Hydrogen in a lens-shaped cavity

Hard paraboloids keep an electron to r + z < 2 and r − z < 8, with H = −½∇² − 1/r, in atomic units. Enclose E, the lowest level with L_z = 0, in the 3D continuum.

Bounds are rounded outwards (lower ones down, upper ones up), as are the least and greatest ratios before they are added. Gaps come from the printed numbers.

The cavity runs from z = −4 to 1, so the free atom gives E ≥ −0.5. The ball of radius 1 about the nucleus fits inside, so a local-energy bound in it gives E ≤ 2.374. The ball of radius 5 contains the cavity, so a local-energy bound in it gives E ≥ −0.4965.

With ξ = r + z, η = r − z and ψ = f(ξ)g(η), r(H − ε)ψ/ψ = α(ξ) + β(η) − 1, where
  αf = −ξf″ − f′ − ½εξf,
  βg = −ηg″ − g′ − ½εηg.
For positive f and g that vanish at the wall, min α + min β ≥ 1 proves E ≥ ε, and max α + max β ≤ 1 proves E ≤ ε, since (H − ε)ψ/ψ then has one sign (Barta). Put ξ = 2t in f and η = 8t in g, with derivatives in t from now on. When a quotient's numerator and denominator are expanded in t^j(1 − t)^(n − j), it is a weighted mean of the ratios of their coefficients.

At ε = −0.12:
  αf = −½t f″ − 0.5f′ + 0.12t f, and a finite α needs f″(1) = −f′(1),
  f = (1 − t)(13 − 6t + t²) = 13 − 19t + 7t² − t³,
  α = (9.5 − 2.94t − 0.72t² + 0.12t³)/(13 − 6t + t²),
  with ratios 9.5/13 ≈ 0.7308, 25.56/33 ≈ 0.7745, 21.9/28 ≈ 0.7821, 5.96/8 ≈ 0.7450.
  βg = −0.125t g″ − 0.125g′ + 0.48t g, and a finite β needs g″(1) = −g′(1),
  g = (1 − t)(44 − 53t + 42t² − 21t³ + 7t⁴ − t⁵) = 44 − 97t + 95t² − 63t³ + 28t⁴ − 8t⁵ + t⁶,
  β = (97/8 − 14.255t + 10.06t² − 0.34t³ − 5.58t⁴ + 3.36t⁵ − 0.48t⁶)/(44 − 53t + 42t² − 21t³ + 7t⁴ − t⁵),
  with ratios (97/8)/44 ≈ 0.2756, 58.495/211 ≈ 0.2772, 120.66/437 ≈ 0.2761, 139.85/497 ≈ 0.2814, 93.085/326 ≈ 0.2855, 32.895/117 ≈ 0.2812, 4.89/18 ≈ 0.2717.
Since 0.730 + 0.271 > 1, E ≥ −0.12.

At ε = −0.08:
  αf = −½t f″ − 0.5f′ + 0.08t f,
  f = (1 − t)(59 − 29t + 7t² − t³) = 59 − 88t + 36t² − 8t³ + t⁴,
  α = (44 − 23.28t + 5.68t² + 0.56t³ − 0.08t⁴)/(59 − 29t + 7t² − t³),
  with ratios 44/59 ≈ 0.7458, 152.72/207 ≈ 0.7378, 199.84/274 ≈ 0.7293, 118.08/162 ≈ 0.7289, 26.88/36 ≈ 0.7467.
  βg = −0.125t g″ − 0.125g′ + 0.32t g,
  g = (1 − t)(13 − 13t + 9t² − 4t³ + t⁴) = 13 − 26t + 22t² − 13t³ + 5t⁴ − t⁵,
  β = (3.25 − 3.59t + 2.715t² − 0.245t³ − 1.28t⁴ + 0.32t⁵)/(13 − 13t + 9t² − 4t³ + t⁴),
  with ratios 3.25/13 ≈ 0.2500, 12.66/52 ≈ 0.2435, 20.855/87 ≈ 0.2397, 18.86/75 ≈ 0.2515, 8.265/33 ≈ 0.2505, 1.17/6 ≈ 0.1950.
Since 0.747 + 0.252 < 1, E ≤ −0.08.

Polynomials fitted to flatten α and β do better, and are checked exactly. Numerical solutions guide the fits and each ε. The ranges are taken at ε ≈ E, and gaps are relative to the free level's binding 1/2. Degree 2 gave no enclosure.
degree | range of α | range of β | lower | upper | relative gap | seconds
3 | 0.028 | 0.075 | −0.23 | −0.03 | 0.40 | 0.2
4 | 0.0016 | 0.016 | −0.111 | −0.086 | 0.050 | 0.2
6 | 1.2e-6 | 1.6e-4 | −0.09338 | −0.09320 | 3.6e-4 | 0.1
8 | 4.5e-10 | 7.2e-7 | −0.09327696 | −0.09327620 | 1.5e-6 | 0.1
11 | 1.4e-15 | 8.2e-11 | −0.093276548975 | −0.093276548886 | 1.8e-10 | 0.1
α and β approach the separation constants 0.7431 and 0.2569 (uncertified).

Varying the limit on r + z:
limit on r + z | lower | upper
1.4 | 0.18459 | 0.18460
1.8 | −0.01517 | −0.01516
2 | −0.09328 | −0.09327
2.8 | −0.29899 | −0.29898